XY tree of six spins with a uniform cavity mode

With Pauli matrices X, Y, Z, and no cut-off on the quanta, whose energy is the unit,
H = h + a†a + gV(a + a†), g = 0.4,
h = 0.25(X₁ + X₂ + X₃ + X₄ + X₅ + X₆) − 0.5(X₁X₂ + Y₁Y₂ + X₂X₃ + Y₂Y₃ + X₂X₆ + Y₂Y₆ + X₃X₄ + Y₃Y₄ + X₄X₅ + Y₄Y₅),
V = Z₁ + Z₂ + Z₃ + Z₄ + Z₅ + Z₆.
Enclose the lowest energy E.

Bounds are rounded outwards (lower ones down, upper ones up). Gaps come from the printed numbers.

h has the lowest level −4.442. With |A|² = A†A, dropping |a + gV|² leaves h − 0.16V² ≥ −6.037, where
V² = 6 + 2(Z₁Z₂ + Z₁Z₃ + Z₁Z₄ + Z₁Z₅ + Z₁Z₆ + Z₂Z₃ + Z₂Z₄ + Z₂Z₅ + Z₂Z₆ + Z₃Z₄ + Z₃Z₅ + Z₃Z₆ + Z₄Z₅ + Z₄Z₆ + Z₅Z₆).
The bound ignores the commutators
C = [h, V] = −0.5i(Y₁ + Y₂ + Y₃ + Y₄ + Y₅ + Y₆),
D = [V, C] = −X₁ − X₂ − X₃ − X₄ − X₅ − X₆,
C†C = 1.5 + 0.5(Y₁Y₂ + Y₁Y₃ + Y₁Y₄ + Y₁Y₅ + Y₁Y₆ + Y₂Y₃ + Y₂Y₄ + Y₂Y₅ + Y₂Y₆ + Y₃Y₄ + Y₃Y₅ + Y₃Y₆ + Y₄Y₅ + Y₄Y₆ + Y₅Y₆).

Eigenstates have ⟨[H, Va]⟩ = ⟨(C − V)a − gV²⟩ = 0. Adding cg times this and its adjoint turns the square into |a + g(1 − c)V − gcC|², and leaves h − g²[(1 + c²)V² − c(1 − c)D + c²C†C]. Its lowest level, a lower bound on E for any c, is at least −6.034 at c = 0.01, −6.032 at 0.02, −6.032 at 0.03, −6.033 at 0.05 and −6.059 at 0.1 (near the best of eleven values tried, 20 ms in all). For c = 0.03 the operator is
h − 0.160144V² + 0.004656D − 0.000144C†C = −0.96108 + 0.245344(X₁ + X₂ + X₃ + X₄ + X₅ + X₆) − 0.5(X₁X₂ + X₂X₃ + X₂X₆ + X₃X₄ + X₄X₅) − 0.500072(Y₁Y₂ + Y₂Y₃ + Y₂Y₆ + Y₃Y₄ + Y₄Y₅) − 0.320288(Z₁Z₂ + Z₁Z₃ + Z₁Z₄ + Z₁Z₅ + Z₁Z₆ + Z₂Z₃ + Z₂Z₄ + Z₂Z₅ + Z₂Z₆ + Z₃Z₄ + Z₃Z₅ + Z₃Z₆ + Z₄Z₅ + Z₄Z₆ + Z₅Z₆) − 0.000072(Y₁Y₃ + Y₁Y₄ + Y₁Y₅ + Y₁Y₆ + Y₂Y₄ + Y₂Y₅ + Y₃Y₅ + Y₃Y₆ + Y₄Y₆ + Y₅Y₆).

The adiabatic bound works with the coordinate q = (a + a†)/2 instead. The zero-point energy of an oscillator of frequency κ gives a†a ≥ (1 − κ²)q² − (1 − κ)/2, and what is left can be minimized at each q. The lowest level of h + 0.8qV is concave in q, so it lies above its chords, and its slope is at most 4.8 in size. At q = 0, ±0.4, …, ±2.8 it is at least −4.443, −4.7, −5.421, −6.569, −8.098, −9.854, −11.699, −13.577. With κ = 0.05 the worst piece is −0.629 − 4.6125q + 0.9975q² − 0.475, at q ≈ 2.312, so E ≥ −6.437. A finer and wider grid gives −6.432 at κ = 0.05, and a coherent state at q = 2.3 gives E ≤ −5.942.

Ritz gives −4.666 with 1 quantum, −4.810 with 2, −5.150 with 4, −5.778 with 8 and −5.96835 with 16. From below, E ≥ x if every 64×64 pivot Fₙ = h + n − x − (n + 1)g²VFₙ₊₁⁻¹V is positive, where a completed square shows Fₙ ≥ n/2 for large n. With that and Ritz at 35 quanta, E is in [−5.9688358, −5.9688357] (0.2 s). Relative to the shift from h's level (≈ 1.53) the gaps are 4.5% (square), 4.1% (commutator) and 30% (adiabatic).

uncertified means | h | V² | D | C†C
lowest level at c = 0 | −0.99 | 31.55 | 2.30 | 1.18
at c = 0.03 | −0.96 | 31.76 | 2.24 | 1.20
Ritz state, with ⟨a†a⟩ ≈ 5.3 | −0.67 | 33.33 | 1.67 | 1.55

As g varies, with the lower bounds on the left:
g | square | commutator (c) | adiabatic (κ) | E | coherent state
0.1 | −4.469 | −4.463 (0.25) | −4.473 (0.94) | [−4.456, −4.455] | −4.442
0.2 | −4.559 | −4.532 (0.25) | −4.568 (0.75) | [−4.502, −4.501] | −4.442
0.3 | −4.774 | −4.718 (0.2) | −4.770 (0.4) | [−4.621, −4.620] | −4.442
0.4 | −6.037 | −6.032 (0.03) | −6.432 (0.05) | [−5.969, −5.968] | −5.942
0.6 | −13.029 | −13.029 (0.01) | −13.515 (0) | [−13.016, −13.015] | −13.006
0.8 | −23.074 | −23.074 (0) | −23.568 (0) | [−23.068, −23.067] | −23.065